Order of two Bloch levels at k = (1/2, 0, 1/2) in a body-centred tetragonal lattice with space group I4₁/amd

A particle in the infinite continuum has H = −∇² + V, with

V = 0.8 C₁ + 0.3 C₂
C₁ = cos x cos z − sin y sin z
C₂ = cos 2x − cos 2y

The coordinates are the phases bᵢ·r of the conventional cell's reciprocal basis, so ∇² = ∂x² + ∂y² + 0.25∂z², with energies in units of ħ²b₁²/2m. Reciprocal vectors G = (h, j, l) have integer entries with h + j + l even, and |G|² = h² + j² + 0.25l².

At Bloch vector k = (1/2, 0, 1/2), sector A is even under (x, y, z) → (x, −y + π, z), and odd under (−x, −y, −z). Sector B is even under (−x, −y, −z) and (x, −y + π, z). Bound their lowest levels, E_A and E_B, and Δ = E_B − E_A.

Bounds are rounded outwards (lower ones down, upper ones up). Percentages and bounds on Δ come from the printed numbers.

Term by term V ≥ −(0.8×2 + 0.3×2) = −2.2, and subdividing the cell proves V ≥ v = −0.867.

Sector A has symmetrized waves of kinetic energy 0.3125, 0.8125, 1.3125, …, of which 13 are needed.

function | kinetic energy t | mean square
f₁ = sin(x/2 + z/2) | 0.3125 | 1/2
f₂ = sin(x/2 − 3z/2) | 0.8125 | 1/2
f₃ = cos(x/2 − z/2) sin y | 1.3125 | 1/4
f₄ = cos(x/2 + 3z/2) sin y | 1.8125 | 1/4
f₅ = sin(x/2 + 5z/2) | 1.8125 | 1/2
f₆ = sin(3x/2 − z/2) | 2.3125 | 1/2
f₇ = sin(3x/2 + 3z/2) | 2.8125 | 1/2
f₈ = cos(x/2 − 5z/2) sin y | 2.8125 | 1/4
f₉ = sin(3x/2 − 5z/2) | 3.8125 | 1/2
f₁₀ = sin(x/2 + z/2) cos 2y | 4.3125 | 1/4
f₁₁ = sin(x/2 − 3z/2) cos 2y | 4.8125 | 1/4
f₁₂ = sin(5x/2 + z/2) | 6.3125 | 1/2
f₁₃ = sin(5x/2 − 3z/2) | 6.8125 | 1/2

C₁f₁ = −(1/4) f₁ − (1/4) f₂ − (1/2) f₃ + (1/2) f₄ + (1/4) f₆ + (1/4) f₇
C₂f₁ = −(1/2) f₆ − f₁₀ + (1/2) f₁₂
Vf₁ = −0.2 f₁ − 0.2 f₂ − 0.4 f₃ + 0.4 f₄ + 0.05 f₆ + 0.2 f₇ − 0.3 f₁₀ + 0.15 f₁₂
C₁f₂ = −(1/4) f₁ + (1/2) f₃ − (1/4) f₅ + (1/4) f₆ − (1/2) f₈ + (1/4) f₉
C₂f₂ = −(1/2) f₇ − f₁₁ + (1/2) f₁₃
Vf₂ = −0.2 f₁ + 0.4 f₃ − 0.2 f₅ + 0.2 f₆ − 0.15 f₇ − 0.4 f₈ + 0.2 f₉ − 0.3 f₁₁ + 0.15 f₁₃

So f₁ has energy θ = 0.3125 − 0.2 = 0.1125, and squared couplings (after normalization) w₂ = 0.2² = 0.04, w₃ = 0.4²/2 = 0.08, w₄ = 0.4²/2 = 0.08, w₆ = 0.05² = 0.0025, w₇ = 0.2² = 0.04, w₁₀ = 0.3²/2 = 0.045 and w₁₂ = 0.15² = 0.0225. Orthogonal to f₁ and f₂, H ≥ t + v ≥ 1.3125 − 0.867 = 0.4455. So E = −0.14 is a lower bound if the Schur complement of H − E on f₁ and f₂ is nonnegative. Each other function lowers that by at most the product of its couplings over t + v − E, which leaves 1/2 × [[a, b], [b, c]], with
a = 0.2525 − 0.08/0.5855 − 0.08/1.0855 − 0.0025/1.5855 − 0.04/2.0855 − 0.045/3.5855 − 0.0225/5.5855 ≥ 0.0048
c = 0.9525 − 0.08/0.5855 − 0.04/1.0855 − 0.04/1.5855 − 0.1025/2.0855 − 0.04/3.0855 − 0.045/4.0855 − 0.0225/6.0855 ≥ 0.6769
|b| = |−0.2 + 0.08/0.5855 − 0.01/1.5855 + 0.03/2.0855| ≤ 0.0553
As a > 0 and ac ≥ b², E_A ≥ −0.14. From above, f₁ + u f₂ has energy (0.1125 − 0.4 u + 0.8125 u²)/(1 + u²), and u = 0.27 gives E_A ≤ 0.060.

Sector B starts at t = 0.3125, 0.8125, 1.3125, …, of which 13 are needed.

function | t | mean square
g₁ = cos(x/2 + z/2) | 0.3125 | 1/2
g₂ = cos(x/2 − 3z/2) | 0.8125 | 1/2
g₃ = sin(x/2 − z/2) sin y | 1.3125 | 1/4
g₄ = sin(x/2 + 3z/2) sin y | 1.8125 | 1/4
g₅ = cos(x/2 + 5z/2) | 1.8125 | 1/2
g₆ = cos(3x/2 − z/2) | 2.3125 | 1/2
g₇ = cos(3x/2 + 3z/2) | 2.8125 | 1/2
g₈ = sin(x/2 − 5z/2) sin y | 2.8125 | 1/4
g₉ = cos(3x/2 − 5z/2) | 3.8125 | 1/2
g₁₀ = cos(x/2 + z/2) cos 2y | 4.3125 | 1/4
g₁₁ = cos(x/2 − 3z/2) cos 2y | 4.8125 | 1/4
g₁₂ = cos(5x/2 + z/2) | 6.3125 | 1/2
g₁₃ = cos(5x/2 − 3z/2) | 6.8125 | 1/2

C₁g₁ = (1/4) g₁ + (1/4) g₂ + (1/2) g₃ − (1/2) g₄ + (1/4) g₆ + (1/4) g₇
C₂g₁ = (1/2) g₆ − g₁₀ + (1/2) g₁₂
Vg₁ = 0.2 g₁ + 0.2 g₂ + 0.4 g₃ − 0.4 g₄ + 0.35 g₆ + 0.2 g₇ − 0.3 g₁₀ + 0.15 g₁₂
C₁g₂ = (1/4) g₁ − (1/2) g₃ + (1/4) g₅ + (1/4) g₆ + (1/2) g₈ + (1/4) g₉
C₂g₂ = (1/2) g₇ − g₁₁ + (1/2) g₁₃
Vg₂ = 0.2 g₁ − 0.4 g₃ + 0.2 g₅ + 0.2 g₆ + 0.15 g₇ + 0.4 g₈ + 0.2 g₉ − 0.3 g₁₁ + 0.15 g₁₃

Here θ = 0.3125 + 0.2 = 0.5125, and w₂ = 0.2² = 0.04, w₃ = 0.4²/2 = 0.08, w₄ = 0.4²/2 = 0.08, w₆ = 0.35² = 0.1225, w₇ = 0.2² = 0.04, w₁₀ = 0.3²/2 = 0.045 and w₁₂ = 0.15² = 0.0225. Keeping g₁ and g₂, with E = −0.033 below 1.3125 − 0.867:
a = 0.5455 − 0.08/0.4785 − 0.08/0.9785 − 0.1225/1.4785 − 0.04/1.9785 − 0.045/3.4785 − 0.0225/5.4785 ≥ 0.1764
c = 0.8455 − 0.08/0.4785 − 0.04/0.9785 − 0.04/1.4785 − 0.1025/1.9785 − 0.04/2.9785 − 0.045/3.9785 − 0.0225/5.9785 ≥ 0.53
|b| = |0.2 + 0.08/0.4785 − 0.07/1.4785 − 0.03/1.9785| ≤ 0.3047
As a > 0 and ac ≥ b², E_B ≥ −0.033. From above, g₁ + u g₂ has energy (0.5125 + 0.4 u + 0.8125 u²)/(1 + u²), and u = −0.5 gives E_B ≤ 0.413.

So far −0.093 ≤ Δ ≤ 0.553, which leaves the order open. Now let P project on a sector's n functions of least kinetic energy, listed above or not. Ritz's upper bound ignores the rest. Schur's lower bound keeps the couplings to them, but lowers V to −0.867 among them. Aronszajn's lowers W = V + 0.867 ≥ 0 to WP(PWP)⁻¹PW, and also bounds the second level, which Temple's inequality needs.

sector | n | Ritz (upper) | Schur | Aronszajn | Temple | (upper − best lower)/splitting | time
A | 1 | 0.12 | −0.28 | −0.19 | no bound | 127% | 4 ms
A | 3 | 0.04 | −0.10 | −0.07 | −0.35 | 45% | 4 ms
A | 8 | −0.029 | −0.041 | −0.041 | −0.105 | 4.9% | 5 ms
A | 18 | −0.0361 | −0.0397 | −0.0396 | −0.0670 | 1.4% | 5 ms
A | 41 | −0.039262 | −0.039301 | −0.039300 | −0.039918 | 0.016% | 8 ms
A | 91 | −0.03929721 | −0.03929778 | −0.03929778 | −0.03931352 | 0.00023% | 18 ms
B | 1 | 0.52 | −0.17 | −0.10 | no bound | 253% | 4 ms
B | 3 | 0.265 | 0.156 | 0.174 | −0.176 | 37% | 4 ms
B | 8 | 0.217 | 0.203 | 0.203 | 0.111 | 5.7% | 5 ms
B | 18 | 0.2092 | 0.2051 | 0.2052 | 0.1610 | 1.6% | 6 ms
B | 41 | 0.205610 | 0.205559 | 0.205560 | 0.204439 | 0.020% | 9 ms
B | 91 | 0.20556366 | 0.20556302 | 0.20556302 | 0.20553838 | 0.00026% | 19 ms

Hence 0.24486023 ≤ Δ ≤ 0.24486144, and A is lower. Among all the levels at this k (uncertified), E_A is band 1 and E_B is band 2.

First-order perturbation theory gives Δ = 0.4. Second order gives 0.1125 − 0.04/0.5 − 0.08/1 − 0.08/1.5 − 0.0025/2 − 0.04/2.5 − 0.045/4 − 0.0225/6 ≈ −0.1331 for A, which is provably too low, by about 38% of |Δ|. For B it gives 0.5125 − 0.04/0.5 − 0.08/1 − 0.08/1.5 − 0.1225/2 − 0.04/2.5 − 0.045/4 − 0.0225/6 ≈ 0.2069, which is provably too high, by about 0.55% of |Δ|.

Against E_A ≈ −0.03930, at n = 8 the Ritz value, −0.02909, is 0.01021 too high and the Schur bound, −0.04089, is 0.00159 too low. The omitted part of the state has mean kinetic energy 4.8 and mean potential −0.29 (uncertified), where the bound assumes −0.867. Giving every omitted function the least of their kinetic energies, 3.3125, makes the Schur bound −0.04867, which multiplies its error by 5.9. Using the floor −2.2 instead makes the Schur bound −0.04731, which multiplies its error by 5.0.